Handy–Bessis bounds for a symmetric top in the potential 15 cos³θ + 8 cos⁴θ, with M = 1 and K = 2

A symmetric top, whose axis is at an angle θ to a field, has H = J² + V with V = 15 cos³θ + 8 cos⁴θ. Energies are in units of the rotational constant B, and leave out the constant (A − B)K². The angular momentum is M = 1 about the field and K = 2 about the axis, and J is not truncated. Bound the lowest level of this sector, E₀.

Bounds, including derived ones, are rounded outwards (lower ones down, upper ones up). Widths and widening factors come from the printed numbers.

Let z = cos θ, with a prime for d/dz. The lowest state has no node, so μₜ = ∫zᵗ Gψ dz, with G = (1 − z)^(1/2) (1 + z)^(3/2), are the moments of a positive measure. For a test function Gh, (H − E)Gh = GR with
  R = (z² − 1)h″ + (6z − 2)h′ + (8z⁴ + 15z³ + 6 − E)h.
At E = E₀, ∫GRψ dz = 0. Taking h = zᵗ gives
  8μₜ₊₄ + 15μₜ₊₃ + [(t + 2)(t + 3) − E]μₜ − 2tμₜ₋₁ − t(t − 1)μₜ₋₂ = 0
With μ₀ = 1, in terms of E, μ₁, μ₂ and μ₃,
  μ₄ = −0.75 + 0.125E − 1.875μ₃
  μ₅ = (106 − 15E − 96μ₁ + 8Eμ₁ + 225μ₃)/64
  μ₆ = (−1462 + 225E + 1696μ₁ − 120Eμ₁ − 1280μ₂ + 64Eμ₂ − 3375μ₃)/512
  μ₇ = (21930 − 3375E − 22368μ₁ + 1800Eμ₁ + 22272μ₂ − 960Eμ₂ + 35265μ₃ + 512Eμ₃)/4096

Their Hankel matrix must be positive, also when weighted by 1 − z². For instance,
  μ₂μ₄ − μ₃² = −0.75μ₂ + 0.125Eμ₂ − 1.875μ₂μ₃ − μ₃² ≥ 0
  μ₄μ₆ − μ₅² = (−308 + 46E + 1272μ₁ − 270Eμ₁ + 15E²μ₁ + 960μ₂ − 208Eμ₂ + 8E²μ₂ − 690μ₃ − 1152μ₁² + 192Eμ₁² − 8E²μ₁² + 2220μ₁μ₃ − 225Eμ₁μ₃ + 2400μ₂μ₃ − 120Eμ₂μ₃)/512 ≥ 0
Where that fails, some h has R > 0, which the integral above forbids at E₀. At E = 7.3,
  h = z⁴ − 1.3z³ − 0.1z² − 1.7z + 2.5
  h′ = 4z³ − 3.9z² − 0.2z − 1.7
  h″ = 12z² − 7.8z − 0.2
  R = 8z⁸ + 4.6z⁷ − 20.3z⁶ − 15.1z⁵ + 29.2z⁴ − 0.01z³ − 5.47z² + 0.21z + 0.35
R is positive for −1 < z < 1, with minimum 0.053 at z ≈ −0.301. As h > 0 too, the local energy E + R/h exceeds E, and E₀ > 7.3 (Barta).
At E = 8.2,
  h = z² + 5z − 6.4
  h′ = 2z + 5
  h″ = 2
  R = 8z⁶ + 55z⁵ + 23.8z⁴ − 96z³ + 11.8z² + 15z + 2.08
R is positive for −1 < z < 1, with minimum 0.33 at z ≈ −0.189. Here h < 0, so the local energy E + R/h is below E, and E₀ < 8.2.
At E = 7.51,
  h = −z⁶ − 400z⁵ − 600z⁴ + 1350z³ + 200z² + 2000z − 2920
  h′ = −6z⁵ − 2000z⁴ − 2400z³ + 4050z² + 400z + 2000
  h″ = −30z⁴ − 8000z³ − 7200z² + 8100z + 400
  R = −8z¹⁰ − 3215z⁹ − 10800z⁸ + 1800z⁷ + 21785.51z⁶ − 384z⁵ − 10024z⁴ − 638.5z³ + 1598z² + 80z + 9.2
R is positive for −1 < z < 1, with minimum 8.2 at z ≈ −0.0249. Here h < 0, so the local energy E + R/h is below E, and E₀ < 7.51.
The table has the best bounds found as more moments are used, each with an exactly checked h. Diagonalization guides the search for E. The interval's width is relative to the first excitation energy in this sector, E₁ − E₀ ≈ 7.22.

moments up to | matrix size | E₀ | width | seconds
z⁴ | 3 | [−1.1, 29.1] | 4.2 | 0.03
z⁶ | 4 | [5.4, 8.0] | 0.36 | 0.03
z⁸ | 5 | [7.35, 7.67] | 0.044 | 0.04
z¹⁰ | 6 | [7.462, 7.499] | 0.0051 | 0.04
z¹² | 7 | [7.4755, 7.47674] | 1.7×10⁻⁴ | 0.05
z¹⁴ | 8 | [7.47611, 7.47649] | 5.3×10⁻⁵ | 0.06
z¹⁶ | 9 | [7.476292, 7.476305] | 1.8×10⁻⁶ | 0.07
z²⁰ | 11 | [7.47629742, 7.47629749] | 9.7×10⁻⁹ | 0.1

With moments up to z⁸: leaving out the matrix weighted by 1 − z² widens the interval to [7.35, 7.95], by a factor of 1.9.

Perturbation theory about the free top multiplies its lowest state by 1 + h₁ + h₂ + …, with
  h₁ = (−1551z − 741z² − 1057z³ − 336z⁴)/1512
Its partial sums, of the terms as rounded, compare with the best bounds on E₀ as follows.

order | energy term | sum | (sum − nearer bound)/(E₁ − E₀)
0 and 1 | 569/63 ≈ 9.032 | 9.032 | 0.22
2 | ≈ −2.639 | 6.393 | −0.15
3 | ≈ 1.547 | 7.940 | 0.064
4 | ≈ −0.321 | 7.619 | 0.020
5 | ≈ −0.562 | 7.057 | −0.058
6 | ≈ 0.686 | 7.743 | 0.037

Let E* be the lowest level for M = 2. With test functions (1 + z)² h,
  R = (z² − 1)h″ + (6z − 4)h′ + (8z⁴ + 15z³ + 6 − E)h
  8μₜ₊₄ + 15μₜ₊₃ + [(t + 2)(t + 3) − E]μₜ − 4tμₜ₋₁ − t(t − 1)μₜ₋₂ = 0
  μ₄ = −0.75 + 0.125E − 1.875μ₃
  μ₅ = (122 − 15E − 96μ₁ + 8Eμ₁ + 225μ₃)/64
  μ₆ = (−1702 + 225E + 1952μ₁ − 120Eμ₁ − 1280μ₂ + 64Eμ₂ − 3375μ₃)/512
At E = 10.05,
  h = z⁴ − 0.8z³ + 0.06z² − 2.4z + 2.3
  h′ = 4z³ − 2.4z² + 0.12z − 2.4
  h″ = 12z² − 4.8z + 0.12
  R = 8z⁸ + 8.6z⁷ − 11.52z⁶ − 18.3z⁵ + 14.35z⁴ + 2.54z³ − 1.803z² − 0.36z + 0.165
R is positive for −1 < z < 1, with minimum 0.029 at z ≈ 0.311. Also h > 0, so E* > 10.05.
At E = 10.35,
  h = −z⁴ + 0.4z³ + 0.4z² + 3.3z − 3.23
  h′ = −4z³ + 1.2z² + 0.8z + 3.3
  h″ = −12z² + 2.4z + 0.8
  R = −8z⁸ − 11.8z⁷ + 9.2z⁶ + 32.4z⁵ − 7.99z⁴ − 24.59z³ + 11.06z² − 0.155z + 0.0505
R is positive for −1 < z < 1, with minimum 0.050 at z ≈ 0.00718. Here h < 0, so the local energy E + R/h is below E, and E* < 10.35.
Moments up to z²⁰ put E* in [10.15727663, 10.15727671], and E* − E₀ in [2.68097914, 2.68097929].